Diamagnetism and the Landau bound combined

(a) A particle in the plane has H = Π² + V, where Π = p − A and ħ = 2m = 1. The field curl A is B = 4, and V = 2r⁴ − r². Enclose its lowest energy E₀ over all angular momenta.
(b) As in (a), with V = 3r⁴ − r².
(c) As in (a), with V = 4r⁴ − r².

Bounds are rounded outwards (lower ones down, upper ones up). Gaps and percentages come from the rounded numbers as printed.

(a) As [Π₁, Π₂] = iB, Π² − B is a square. By the diamagnetic inequality also Π² ≥ div W − W² for any radial field W, with div W = W′ + W/r. Mixing them in shares θ and 1 − θ gives H ≥ U = V + θB + (1 − θ)(div W − W²).

θ = 1 has U = 2r⁴ − r² + 4, and
  U − 31/8 = 2r⁴ − r² + 1/8 = 2(r² − 1/4)² ≥ 0
so E₀ ≥ 31/8 > 3.87.

θ = 0 with W = 4r²/3 + 1/3 has
  U = 2r⁴ − r² + (−16r⁴/9 − 8r²/9 + 4r − 1/9 + 1/(3r)) = 2r⁴/9 − 17r²/9 + 4r − 1/9 + 1/(3r)
  r(U − 2) = 2r⁵/9 − 17r³/9 + 4r² − 19r/9 + 1/3 = (r − 1/3)²[(r − 2)²(2r/9 + 31/48) + (169/432)(r − 2/13)²] + (44/243)(r − 1/2)² ≥ 0
so E₀ ≥ 2.

θ = 9/10 with W = 11r²/3 + 1/3 has
  U = 2r⁴ − r² + (9/10)·4 + (1/10)(−121r⁴/9 − 22r²/9 + 11r − 1/9 + 1/(3r)) = 59r⁴/90 − 56r²/45 + 11r/10 + 323/90 + 1/(30r)
  r(U − 39/10) = 59r⁵/90 − 56r³/45 + 11r²/10 − 14r/45 + 1/30 = (r − 2/3)²[(361/480)(r − 6/19)² + 59r³/90 + 527r²/4320] + 113r³/1080 + 31r²/9720 ≥ 0
so E₀ ≥ 39/10 = 3.9.

Upper bound. Take A azimuthal, of size 2r. Radial states see the potential 2r⁴ + 3r². The state ψ = e^(−ar²/2) has ⟨rⁿ⁺²⟩/⟨rⁿ⟩ = (n + 2)/(2a), and kinetic energy a. So ⟨H⟩ = a + 4/a² + 3/a, which has a minimum near a = 2.49, and a = 5/2 gives E₀ ≤ 5/2 + 16/25 + 6/5 = 217/50 = 4.34.

So 3.90 ≤ E₀ ≤ 4.34, a gap of 11% of ⟨Π²⟩ (4.10). Numerically (uncertified) E₀ ≈ 4.323. On the same scale the lower bounds 3.87, 2.00 and 3.90 miss it by 11%, 57% and 10%, and the upper by 0.41%.

(b) θ = 1 has U = 3r⁴ − r² + 4, and
  U − 47/12 = 3r⁴ − r² + 1/12 = 3(r² − 1/6)² ≥ 0
so E₀ ≥ 47/12 > 3.916.

θ = 0 with W = r²/2 + 3r/2 has
  U = 3r⁴ − r² + (−r⁴/4 − 3r³/2 − 9r²/4 + 3r/2 + 3) = 11r⁴/4 − 3r³/2 − 13r²/4 + 3r/2 + 3
  U − 12/5 = 11r⁴/4 − 3r³/2 − 13r²/4 + 3r/2 + 3/5 = (r − 9/10)²(11r²/4 + 69r/20 + 293/400) + 3r/125 + 267/40000 ≥ 0
so E₀ ≥ 12/5 = 2.4.

θ = 9/10 with W = 5r² + 1/2 has
  U = 3r⁴ − r² + (9/10)·4 + (1/10)(−25r⁴ − 5r² + 15r − 1/4 + 1/(2r)) = r⁴/2 − 3r²/2 + 3r/2 + 143/40 + 1/(20r)
  r(U − 81/20) = r⁵/2 − 3r³/2 + 3r²/2 − 19r/40 + 1/20 = (r − 1/4)²[(r − 1)²(r/2 + 1/4) + (r − 45/64)² + 151/4096] + 9r/2560 + 3/2560 ≥ 0
so E₀ ≥ 81/20 = 4.05.

Upper bound. Take A azimuthal, of size 2r. Radial states see the potential 3r⁴ + 3r². The state ψ = e^(−ar²/2) has ⟨rⁿ⁺²⟩/⟨rⁿ⟩ = (n + 2)/(2a), and kinetic energy a. So ⟨H⟩ = a + 6/a² + 3/a, which has a minimum near a = 2.72, and a = 8/3 gives E₀ ≤ 8/3 + 27/32 + 9/8 = 445/96 < 4.636.

So 4.050 ≤ E₀ ≤ 4.636, a gap of 14% of ⟨Π²⟩ (4.19). Numerically (uncertified) E₀ ≈ 4.6100. On the same scale the lower bounds 3.916, 2.400 and 4.050 miss it by 17%, 53% and 13%, and the upper by 0.62%.

(c) θ = 1 has U = 4r⁴ − r² + 4, and
  U − 63/16 = 4r⁴ − r² + 1/16 = 4(r² − 1/8)² ≥ 0
so E₀ ≥ 63/16 > 3.93.

θ = 0 with W = r²/2 + 3r/2 has
  U = 4r⁴ − r² + (−r⁴/4 − 3r³/2 − 9r²/4 + 3r/2 + 3) = 15r⁴/4 − 3r³/2 − 13r²/4 + 3r/2 + 3
  U − 14/5 = 15r⁴/4 − 3r³/2 − 13r²/4 + 3r/2 + 1/5 = r(r − 7/10)²(15r/4 + 15/4) + (13/80)(r − 27/26)² + 103/4160 ≥ 0
so E₀ ≥ 14/5 = 2.8.

θ = 9/10 with W = 6r² + 1/2 has
  U = 4r⁴ − r² + (9/10)·4 + (1/10)(−36r⁴ − 6r² + 18r − 1/4 + 1/(2r)) = 2r⁴/5 − 8r²/5 + 9r/5 + 143/40 + 1/(20r)
  r(U − 65/16) = 2r⁵/5 − 8r³/5 + 9r²/5 − 39r/80 + 1/20 = (r − 1)²[(4/5)(r − 1/4)² + 2r³/5] + 3r²/20 + r/80 ≥ 0
so E₀ ≥ 65/16 > 4.06.

Upper bound. Take A azimuthal, of size 2r. Radial states see the potential 4r⁴ + 3r². The state ψ = e^(−ar²/2) has ⟨rⁿ⁺²⟩/⟨rⁿ⟩ = (n + 2)/(2a), and kinetic energy a. So ⟨H⟩ = a + 8/a² + 3/a, which has a minimum near a = 2.91, and a = 3 gives E₀ ≤ 3 + 8/9 + 1 = 44/9 < 4.89.

So 4.06 ≤ E₀ ≤ 4.89, a gap of 19% of ⟨Π²⟩ (4.28). Numerically (uncertified) E₀ ≈ 4.856. On the same scale the lower bounds 3.93, 2.80 and 4.06 miss it by 22%, 48% and 19%, and the upper by 0.79%.